Anticommutation bounds for the Kitaev–Γ model on a ring of 6 with one edge capped

With Pauli matrices X, Y, Z on 7 sites, H is the sum of
−3XᵢXⱼ − YᵢZⱼ − ZᵢYⱼ on i–j = 1–6, 2–7, 4–5
−3YᵢYⱼ − XᵢZⱼ − ZᵢXⱼ on i–j = 1–7, 2–3, 5–6
−3ZᵢZⱼ − XᵢYⱼ − YᵢXⱼ on i–j = 1–2, 3–4
Bound its lowest eigenvalue E₀.

Bounds, including those on the stars' eigenvalues, are rounded outwards (lower ones down, upper ones up). Percentages come from the printed bounds.

The 24 terms alone give E₀ ≥ −8×3 − 16×1 = −40. If strings P anticommute in pairs, (Σ cP)² = Σ c². Split H into such groups, and add up their minima:
  −3X₁X₆ − 3Y₅Y₆ ≥ −√18
  −Y₁Z₆ − Z₅X₆ ≥ −√2
  −Z₁Y₆ − 3Y₁Y₇ − X₁Y₂ ≥ −√11
  −3X₂X₇ − 3Y₂Y₃ − 3Z₁Z₂ ≥ −√27
  −Y₂Z₇ − Z₁X₇ ≥ −√2
  −Z₂Y₇ − X₁Z₇ − Y₁X₂ ≥ −√3
  −3X₄X₅ − 3Z₃Z₄ ≥ −√18
  −Y₄Z₅ − X₅Z₆ ≥ −√2
  −Z₄Y₅ − Y₃X₄ ≥ −√2
  −X₂Z₃ − X₃Y₄ ≥ −√2
  −Z₂X₃ ≥ −1
So E₀ ≥ −2×√18 − 5×√2 − √11 − √27 − √3 − 1 ≥ −26.802.

Halving some terms between two groups does better:
  −1.5X₁X₆ − 1.5Y₁Y₇ − 1.5Z₁Z₂ ≥ −√6.75
  −1.5X₁X₆ − 1.5Y₅Y₆ ≥ −√4.5
  −Y₁Z₆ − 1.5Y₅Y₆ ≥ −√3.25
  −Z₁Y₆ − 1.5Y₁Y₇ − X₁Y₂ ≥ −√4.25
  −3X₂X₇ − 3Y₂Y₃ − 1.5Z₁Z₂ ≥ −4.5
  −Y₂Z₇ − Z₁X₇ − 0.5Y₁X₂ ≥ −1.5
  −Z₂Y₇ − X₁Z₇ − 0.5Y₁X₂ ≥ −1.5
  −3X₄X₅ − 3Z₃Z₄ ≥ −√18
  −Y₄Z₅ − X₅Z₆ ≥ −√2
  −Z₄Y₅ − Z₅X₆ ≥ −√2
  −X₂Z₃ − X₃Y₄ ≥ −√2
  −Z₂X₃ − Y₃X₄ ≥ −√2
So E₀ ≥ −√6.75 − √4.5 − √3.25 − √4.25 − 4.5 − 2×1.5 − √18 − 4×√2 ≥ −25.984.

Or split H into stars, each with half of each of one site's bonds. Their lowest eigenvalues are at least −4.202 for {1,2} and −3.373 for {3…7}, so E₀ ≥ −25.269.

From above, take a stabilizer state with Y₅Y₆ = X₅Z₆ = Z₁Z₂ = X₁Y₂ = Z₃Z₄ = X₃Y₄ = +1. Then Z₅X₆ = Y₅Y₆·X₅Z₆ = +1, Y₁X₂ = Z₁Z₂·X₁Y₂ = +1 and Y₃X₄ = Z₃Z₄·X₃Y₄ = +1. The other 15 terms average 0, as each anticommutes with one of these (X₁X₆ with Y₅Y₆, Y₁Z₆ with Y₅Y₆, Z₁Y₆ with X₅Z₆, X₂X₇ with Z₁Z₂, Y₂Z₇ with Z₁Z₂, Z₂Y₇ with X₁Y₂, X₄X₅ with Y₅Y₆, Y₄Z₅ with Y₅Y₆, …). So E₀ ≤ −3×3 − 6×1 = −15.

Diagonalization certifies −21.69983 ≤ E₀ ≤ −21.69982. Relative to that upper bound, the groups are 20% off, the stars 16% and the stabilizer state 31%. A moment bound minimizes ⟨H⟩ requiring only ⟨O†O⟩ ≥ 0, for O in the span of 1 and:
  the 21 single Paulis (189 moments after symmetry): E₀ ≥ −36.776, 69% off
  the 24 terms, knowing only which anticommute (Lovász): E₀ ≥ −25.299, 17% off
  the terms, with their true products (207 moments): E₀ ≥ −24.234, 12% off
  + all strings on a site or bond (1566 moments, 1 s): E₀ ≥ −22.568, 4.0% off
  + products of touching terms (2986 moments, 7 s): E₀ ≥ −22.032, 1.5% off

Uncertified means of each type of term:
term | Lovász | last relaxation | a ground state
XX | 0.636 | 0.576 | 0.560
YZ | 0.636 | 0.506 | 0.498
ZY | 0.636 | 0.561 | 0.555
YY | 0.661 | 0.593 | 0.582
XZ | 0.661 | 0.570 | 0.567
ZX | 0.661 | 0.519 | 0.519
ZZ | 0.584 | 0.529 | 0.522
XY | 0.584 | 0.463 | 0.463
YX | 0.584 | 0.473 | 0.471